Heat-bath dynamics of the paths of a 3-state Markov chain

A doubly infinite sequence of the letters a, b, c is a stationary Markov chain, whose transition matrix is [[3,2,0], [3,0,2], [2,2,1]]/5. At rate 1 each site is redrawn given all the others. Bound the generator's gap Δ in equilibrium.

All bounds are rounded outwards (lower ones down, upper ones up). The percentage width comes from the printed bounds, as does the percentage after “at least”, which is rounded down.

Minus the generator is H = Σhᵢ, with projectors hᵢ = 1 − (conditional average over site i). In each context, with a dot for that site, the odds of a:b:c are
3:2:0 in a·a
9:0:4 in b·a
3:0:2 in b·b
3:3:1 in c·a
2:0:1 in c·b
0:4:1 in c·c
Elsewhere its value is forced.
The moves connect all fillings of 4 or more sites, so only constants are invariant.

Path coupling gives Δ ≥ κ if a one-site difference between two copies always heals faster, by κ, than it spreads. The same update rule extends to forbidden configurations, so the copies may pass through those. The difference heals at rate 1, and spreads at the total variation by which it shifts a neighbour's law. When the site beyond is a, b, c, that is:
difference | left | right | worst total
a/b | 2/5, 6/65, 3/7 | 2/5, 2/5, 1 | 10/7
a/c | 3/5, 9/13, 3/7 | 6/35, 1/3, 1/5 | 40/39
b/c | 1, 3/5, 4/5 | 3/7, 1/15, 4/5 | 9/5
So κ = 1 − 9/5 = −4/5, which fails.

On 2 free sites (in parentheses) between fixed ones, the slowest blocks of H are
a(aa,ab,ba,bc)a: [[52,−26,−26,0], [−39,39,0,0], [−39,0,59,−20], [0,0,−45,45]]/65, characteristic polynomial x(x − 1)(325x² − 650x + 213), eigenvalues 0, (65 − 4√91)/65, 1, (65 + 4√91)/65
a(aa,ba,bc)b: [[2,−2,0], [−3,5,−2], [0,−3,3]]/5, characteristic polynomial x(25x² − 50x + 19), eigenvalues 0, (5 − √6)/5, (5 + √6)/5
c(aa,ab,ba,bc,ca,cb,cc)a: [[1326,−546,−585,0,−195,0,0], [−819,1274,0,0,0,−455,0], [−585,0,1200,−420,−195,0,0], [0,0,−945,1218,0,0,−273], [−585,0,−585,0,1950,−585,−195], [0,−910,0,0,−585,1690,−195], [0,0,0,−1092,−585,−585,2262]]/1365, characteristic polynomial x(x − 2)²(1911x⁴ − 7644x³ + 10894x² − 6500x + 1351), eigenvalues 0, 0.474, 0.849, 1.15, 1.53, …
c(ab,bc,cb,cc)c: [[5,0,−5,0], [0,3,0,−3], [−10,0,13,−3], [0,−12,−12,24]]/15, characteristic polynomial x(x − 1)(75x² − 150x + 17), eigenvalues 0, (15 − √174)/15, 1, (15 + √174)/15

A short certificate, checked exactly, is M = 0.3{h₁,h₂} + 0.5{h₂,h₃} + 0.2{h₃,h₄} + 0.5{h₁,h₃} + 0.5{h₂,h₄} + {h₁,h₄} + ΣᵢΣ_P aᵢ(P) Pᵢ ≥ 0, where h = ΣP, with one projector P for each context:
context | a₁, a₂, a₃, a₄ | 1 − Σa
a·a | 0.17, 0.4, 0.3, 0.04 | 0.09
b·a | 0.1, 0.33, 0.38, 0.1 | 0.09
b·b | 0.05, 0.35, 0.4, 0.11 | 0.09
c·a | 0.3, 0.25, 0.2, 0.16 | 0.09
c·b | −0.06, 0.4, 0.43, 0.14 | 0.09
c·c | −0.04, 0.28, 0.55, 0.12 | 0.09
The anticommutators have total weight 1 at each distance up to 3, as in H², and farther terms commute and have products ≥ 0. So the translates of M add up to at most H² − 0.09H, and Δ ≥ 0.09.

The transfer matrix on a, b, c is [[3,2,0], [3,0,2], [2,2,1]]/5. From (5x + 2)(5x − 1)(x − 1) = 0 its top eigenvalue is 1, with left vector (4, 2, 1) and right (1, 1, 1). So P(aa) = 12/35, P(ab) = 8/35, P(ba) = 6/35, P(bc) = 4/35, P(ca) = 2/35, P(cb) = 2/35, P(cc) = 1/35.

Upper bounds. A test function Σₓe^(ikx)uₓ gives Δ ≤ f/S, its Dirichlet form over its variance, per site. Below, [w] is 1 where the string w occurs and 0 elsewhere. For u = [b] − [c] at k = π, f sums probability × rate × |change|² over one direction of each move that contributes: a(b→a)a 24/175 × 3/5 × 1; b(c→a)a 8/175 × 9/13 × 1; b(c→a)b 8/175 × 3/5 × 1; c(b→a)a 6/175 × 3/7 × 1; c(c→a)a 2/175 × 3/7 × 1; c(c→a)b 2/175 × 2/3 × 1; c(c→b)a 2/175 × 3/7 × 4; c(c→b)c 1/175 × 4/5 × 4. S is the Fourier sum of the covariances at all distances, and both come from unrounded values. The best few distinct bounds from each length of string, with k the best multiple of π/2 or π/3 for each u:
u | mean | covariance at distance 0, 1, … | k | S | f | Δ ≤
[b] | 2/7 | 10/49, −4/49, 8/245 | π | 10/21 | 652/6125 | 0.224
[a] − [b] | 2/7 | 38/49, −34/245, 22/245 | π | 4/3 | 0.469 | 0.352
[a] − [c] | 3/7 | 26/49, 32/245, 4/245 | 0 | 288/343 | 0.3928 | 0.468
[b] − [c] | 1/7 | 20/49, −8/49, 16/245 | π | 20/21 | 0.206 | 0.217
[ab] | 8/35 | 216/1225, −64/1225, 16/6125 | π | 472/1575 | 44/375 | 231/590
[bc] | 4/35 | 124/1225, −16/1225, 32/6125 | π | 76/525 | 724/11375 | 0.440
[aab] | 24/175 | 0.118, −576/30625, −576/30625 | π | 488/4375 | 0.0633 | 0.568
[abc] | 16/175 | 0.0831, −256/30625, −256/30625 | π | 496/5625 | 0.0437 | 0.496
Optimizing u on 2, 3, 4, 5, 6 sites (4, 9, 20, 45, 101 parameters, 0.07 s) gives Δ ≤ 0.166, 0.1479, 0.14665, 0.14656, 0.14656 at k = π.

Lower bounds. Let εₘ be the least nonzero level of m consecutive terms with the worst fixed boundary. Terms more than 1 apart commute, so their products are ≥ 0, and ‖h‖ ≤ 1. Squaring the block and adding its translates, as Knabe did, then gives Δ ≥ (mεₘ − 1)/(m − 1), which no length below makes positive. More flexibly, a semidefinite program makes Σᵢⱼhᵢhⱼ/(m − |i − j|) − γΣhᵢ/m + Y⊗1 − 1⊗Y ≥ 0 on the block, where Y acts on the excited states of m − 1 terms, within each class of strings that they connect. Over all translates Y cancels and only distant products are missing, so H² ≥ γH and Δ ≥ γ.
m | largest matrix | εₘ ≥ | that boundary | unknowns in Y | γ | seconds
2 | 7 | 0.1206 | c…c | 8 | fails (≈ −0.69) | 0.02
3 | 16 | 0.0434 | b…c | 62 | 0.103 | 0.04
4 | 36 | 0.0163 | b…c | 366 | 0.1423 | 0.1
5 | 81 | 0.0177 | a…c | 1983 | 0.14631 | 3
6 | 182 | 0.0184 | b…c | – | not run | 0.04
7 | 409 | 0.0190 | a…c | – | not run | 0.2

What mattered at m = 5. Each version of that inequality is limited by a worst block state (uncertified), whose products at distance 0, 1, … add up to about the best γ, in units of its energy. With Y = 0 it has <1, 4, 15, 48, 33% of its energy on successive terms, whereas Y forces equal shares.
version | % of its energy in the leading contexts | products by distance | γ
Y = 0 | c·c: 76, c·b: 10, b·b: 8, b·a: 3, the rest: 3 | 1.000, −1.264, 0.051, 0.008, 0.0004 | none
no products beyond distance 1 | a·a: 63, b·a: 19, c·a: 6, b·b: 5, the rest: 7 | 1.0000, −0.9128 | 0.0872
full | a·a: 58, b·a: 19, c·a: 8, b·b: 7, the rest: 8 | 1.000, −0.887, 0.029, 0.004, 0.001 | 0.14631

So 0.14631 ≤ Δ ≤ 0.14656, a width of 0.17% of the upper bound. The level ε₇ ≤ 0.0191, with ≈0, ≈0, <1, 4, 17, 48, 31% of its energy on successive terms, lies at least 86% below Δ: the ends put it inside the bulk gap.